Is the CCSD density matrix that of any state? Arsabenzene (C₅H₅As) with C3–H3 at 2.2 Å, (8e, 8o)

The model geometry is planar C2v, with these bond lengths in Å: C1–C2, C1–C5 1.39; C2–C3, C4–C5 1.38; C3–As, C4–As 1.85; C1–H1 1.08; C2–H2, C5–H5 1.08; C3–H3, C4–H4 1.09. Angles: C5–C1–C2 124°, C3–C2–C1 124°, H2–C2–C1 117°, H3–C3–C2 117°. From there C3–H3 is set to 2.2 Å, the pieces moving rigidly. H is the Coulomb Hamiltonian of 8 electrons in the 8 natural orbitals of a ¹A′ CASSCF/def2-SVP solution, with 30 inner orbitals (24 a′, 6 a″) kept full. This finite model is defined by its integrals in double precision, and its lower bounds say nothing about the continuum.

Orbitals (Cs labels; main atomic weights):
1 (a′): σ(C2–C3, C2–H2); C2 2p 25%, C2 2s 25%, C3 2p 20%
2 (a′): σ(C2–C3, C2–H2); C2 2p 52%, H2 1s 25%
3 (a″): π(C2–C3); C3 2p 45%, C2 2p 42%
4 (a′): σ(C3–H3); H3 1s 51%, C3 2p 39%
5 (a′): σ*(C3–H3); H3 1s 48%, C3 2p 40%
6 (a″): π*(C2–C3); C3 2p 45%, C2 2p 41%
7 (a′): σ*(C2–C3, C2–H2); C2 2s 34%, H2 1s 28%, C2 2p 14%
8 (a′): σ*(C2–C3, C2–H2); C2 2p 43%, H2 1s 26%

The determinant Φ with occupations |22220000⟩ lies at −2425.8065 hartree. E is H's lowest singlet eigenvalue, in millihartree (mEh) from there, and −E will be called the correlation energy. Which positivity conditions do the CCSD moments break, and does that take the CCSD energy below E?

Energy bounds are rounded outwards (lower ones down, upper ones up), and the Hartree–Fock, MP2, CCSD and CCSD(T) energies towards E. The bounds' gaps, and the percentages that follow, come from the printed numbers.

⟨H⟩ is linear in the one- and two-electron density matrices (the moments), so its minimum under conditions that every state obeys is a lower bound, here certified in interval arithmetic. The minimizing moments are called the optimum. With annihilators a, occupations n = a†a and their total N, ⟨B†B⟩ ≥ 0 for any linear combination B of monomials aa (D), a†a† (Q) or a†a (G). For aaa (T1) or a†aa (T2), the three-electron terms cancel in ⟨B†B + BB†⟩ ≥ 0. The moments are spin-invariant, and obey the sum rules ⟨X(N − 8)⟩ = ⟨XS_z⟩ = 0 for X = 1 or a†a.

Full CI (924 ¹A′ functions) gives a state Ψ with the leading weights |22220000⟩ 0.816, |22202000⟩ 0.138, |22020200⟩ 0.013, |22111100⟩ 0.0046, |11220011⟩ 0.0039, |21120101⟩ 0.0034. Ψ proves E ≤ −141.901 and is numerically exact, so a lower bound's gap to that is its own slack. MP2, CCSD (iterated from the CISD amplitudes) and CCSD(T) are floating-point values for the same H, on the restricted Hartree–Fock solution that Φ relaxes to. Its HOMO–LUMO gap is 0.43 hartree. In mEh from Φ, it lies at −0.188, MP2 at −93.771, CCSD at −140.910 and CCSD(T) at −141.684.

The CCSD moments are symmetrized matrix elements between its left (Λ) and right states. They obey the sum rules and give its energy, but since the two states differ, squares need not be positive. Like the optima, they are uncertified. In this selection, n with no arrow counts both spins, and S is an orbital's spin.
rounded mean of | Ψ | CCSD | DQG+T1+T2 | DQG
n₁ | 1.983 | 1.984 | 1.983 | 1.980
n₂ | 1.979 | 1.980 | 1.979 | 1.977
n₃ | 1.953 | 1.953 | 1.952 | 1.938
n₄ | 1.705 | 1.708 | 1.705 | 1.701
n₅ | 0.296 | 0.292 | 0.296 | 0.303
n₆ | 0.048 | 0.047 | 0.049 | 0.059
n₇ | 0.020 | 0.019 | 0.020 | 0.022
n₈ | 0.017 | 0.017 | 0.018 | 0.020
a†₅↑a†₅↓a₄↓a₄↑ | −0.350 | −0.348 | −0.349 | −0.352
a†₆↑a†₆↓a₃↓a₃↑ | −0.124 | −0.124 | −0.125 | −0.129
a†₈↑a†₈↓a₂↓a₂↑ | −0.052 | −0.052 | −0.053 | −0.061
S₃·S₆ | −0.006 | −0.005 | −0.005 | −0.007

An eigenvalue is the least value of a condition's mean square over B with coefficients of norm 1. For the CCSD moments:
condition | eigenvalue | its operator B
D | −0.00031 | 0.65 a₆↓a₅↑ − 0.65 a₆↑a₅↓ − 0.22 a₇↓a₆↑ + 0.22 a₇↑a₆↓ + 0.16 a₈↓a₆↑ + …
Q | −0.00032 | 0.68 a†₃↑a†₄↓ − 0.68 a†₃↓a†₄↑ + 0.15 a†₁↑a†₃↓ − 0.15 a†₁↓a†₃↑ + …
G | −0.00069 | 0.78 a†₃↑a₆↓ − 0.54 a†₄↑a₅↓ + 0.19 a†₅↑a₄↓ + 0.15 a†₁↑a₇↓ − 0.12 a†₂↑a₈↓ + …
T1 | above −10⁻⁵ | –
T2 | −0.0018 | 0.48 n₅↓a₄↑ + 0.48 n₅↑a₄↑ − 0.48 a†₄↓a₅↓a₅↑ − 0.39 n₄↓a₄↑ + 0.14 n₆↓a₄↑ + …

CCSD violates D, for example on orbitals 3 [π(C2–C3)], 6 [π*(C2–C3)] and 7 [σ*(C2–C3, C2–H2)]. Take B₁ = a₃↓a₃↑, B₂ = a₆↓a₆↑ and B₃ = a₇↓a₇↑.
rounded mean of | Ψ | CCSD
B₁†B₁ = n₃↑n₃↓ | 0.96877 | 0.96877
B₂†B₂ = n₆↑n₆↓ | 0.01628 | 0.01604
B₃†B₃ = n₇↑n₇↓ | 0.00424 | 0.00412
B₁†B₂ = a†₃↑a†₃↓a₆↓a₆↑ | −0.12407 | −0.12435
B₁†B₃ = a†₃↑a†₃↓a₇↓a₇↑ | −0.00999 | −0.00993
B₂†B₃ = a†₆↑a†₆↓a₇↓a₇↑ | 0.00217 | 0.00218
For B = B₁ + 8B₂ − 2B₃, the last column gives ⟨B†B⟩ = 0.96877 + 64×0.01604 + 4×0.00412 − 16×0.12435 + 4×0.00993 − 32×0.00218 = −0.00783, against 0.01305 in Ψ.

CCSD violates Q, for example on orbitals 4 [σ(C3–H3)] and 5 [σ*(C3–H3)]. Take B₁ = a†₅↑a†₅↓ and B₂ = a†₄↑a†₄↓.
rounded mean of | Ψ | CCSD
B₁†B₁ = (1−n₅↑)(1−n₅↓) = 1 − n₅↑ − n₅↓ + n₅↑n₅↓ | 0.84869 | 0.85032
B₂†B₂ = (1−n₄↑)(1−n₄↓) = 1 − n₄↑ − n₄↓ + n₄↑n₄↓ | 0.14431 | 0.14245
B₁†B₂ = a₅↓a₅↑a†₄↑a†₄↓ = a†₄↑a†₄↓a₅↓a₅↑ | −0.34952 | −0.34813
In the last column the cross term's size exceeds the Cauchy–Schwarz limit √(0.85032×0.14245) = 0.34803. For B = 7B₁ + 17B₂, ⟨B†B⟩ = 49×0.85032 + 289×0.14245 − 238×0.34813 = −0.02121, against 0.10564 in Ψ.

CCSD violates G, for example on orbitals 3 [π(C2–C3)], 4 [σ(C3–H3)], 5 [σ*(C3–H3)], 6 [π*(C2–C3)] and 7 [σ*(C2–C3, C2–H2)]. Take B₁ = a†₆↑a₄↓, B₂ = a†₃↑a₇↓ and B₃ = a†₃↑a₅↓.
rounded mean of | Ψ | CCSD
B₁†B₁ = n₄↓(1−n₆↑) = n₄↓ − n₄↓n₆↑ | 0.833217 | 0.831742
B₂†B₂ = (1−n₃↑)n₇↓ = n₇↓ − n₃↑n₇↓ | 0.001915 | 0.001653
B₃†B₃ = (1−n₃↑)n₅↓ = n₅↓ − n₃↑n₅↓ | 0.004668 | 0.001319
B₁†B₂ = a†₄↓a₆↑a†₃↑a₇↓ = −a†₃↑a†₄↓a₇↓a₆↑ | −0.003328 | −0.003214
B₁†B₃ = a†₄↓a₆↑a†₃↑a₅↓ = a†₃↑a†₄↓a₆↑a₅↓ | 0.032478 | 0.031669
B₂†B₃ = (1 − n₃↑)a†₇↓a₅↓ | 0.000372 | 0.000382
For B = B₁ + 7B₂ − 23B₃, the last column gives ⟨B†B⟩ = 0.831742 + 49×0.001653 + 529×0.001319 − 14×0.003214 − 46×0.031669 − 322×0.000382 = −0.014284, against 1.736060 in Ψ.

The lower bounds L are:
conditions | L | gap over −E | seconds
DQ | −882.553 | 522% | 0.4
DQG | −151.952 | 7.1% | 0.4
DQG+T1 | −144.828 | 2.1% | 1.0
DQG+T1+T2 | −142.275 | 0.26% | 6.7
Each comes with an identity ⟨H⟩ − L = a sum of squares, which holds for any moments that obey the sum rules. Split by condition, the certificates found give, in mEh:
certificate | moments | D | Q | G | T1 | T2 | rounding | ⟨H⟩ − L
DQ | Ψ | 449.359 | 291.292 | – | – | – | 0.001 | 740.652
DQ | CCSD | 450.309 | 291.334 | – | – | – | 0.000 | 741.643
DQG | Ψ | 1.439 | 1.023 | 7.588 | – | – | 0.001 | 10.051
DQG | CCSD | 1.314 | 1.010 | 8.718 | – | – | 0.000 | 11.042
DQG+T1 | Ψ | 0.196 | 0.110 | 1.198 | 1.423 | – | 0.000 | 2.927
DQG+T1 | CCSD | 0.095 | −0.005 | 2.399 | 1.429 | – | 0.000 | 3.918
DQG+T1+T2 | Ψ | 0.002 | 0.008 | 0.151 | 0.009 | 0.202 | 0.002 | 0.374
DQG+T1+T2 | CCSD | 0.004 | 0.005 | 0.623 | 0.019 | 0.713 | 0.001 | 1.365

CCSD is at least 0.991 mEh above E (about 0.70% of −E), although no state has its moments. CCSD(T) is at least 0.217 mEh above E (about 0.15% of −E). MP2 is at least 48.130 mEh above E (about 34% of −E).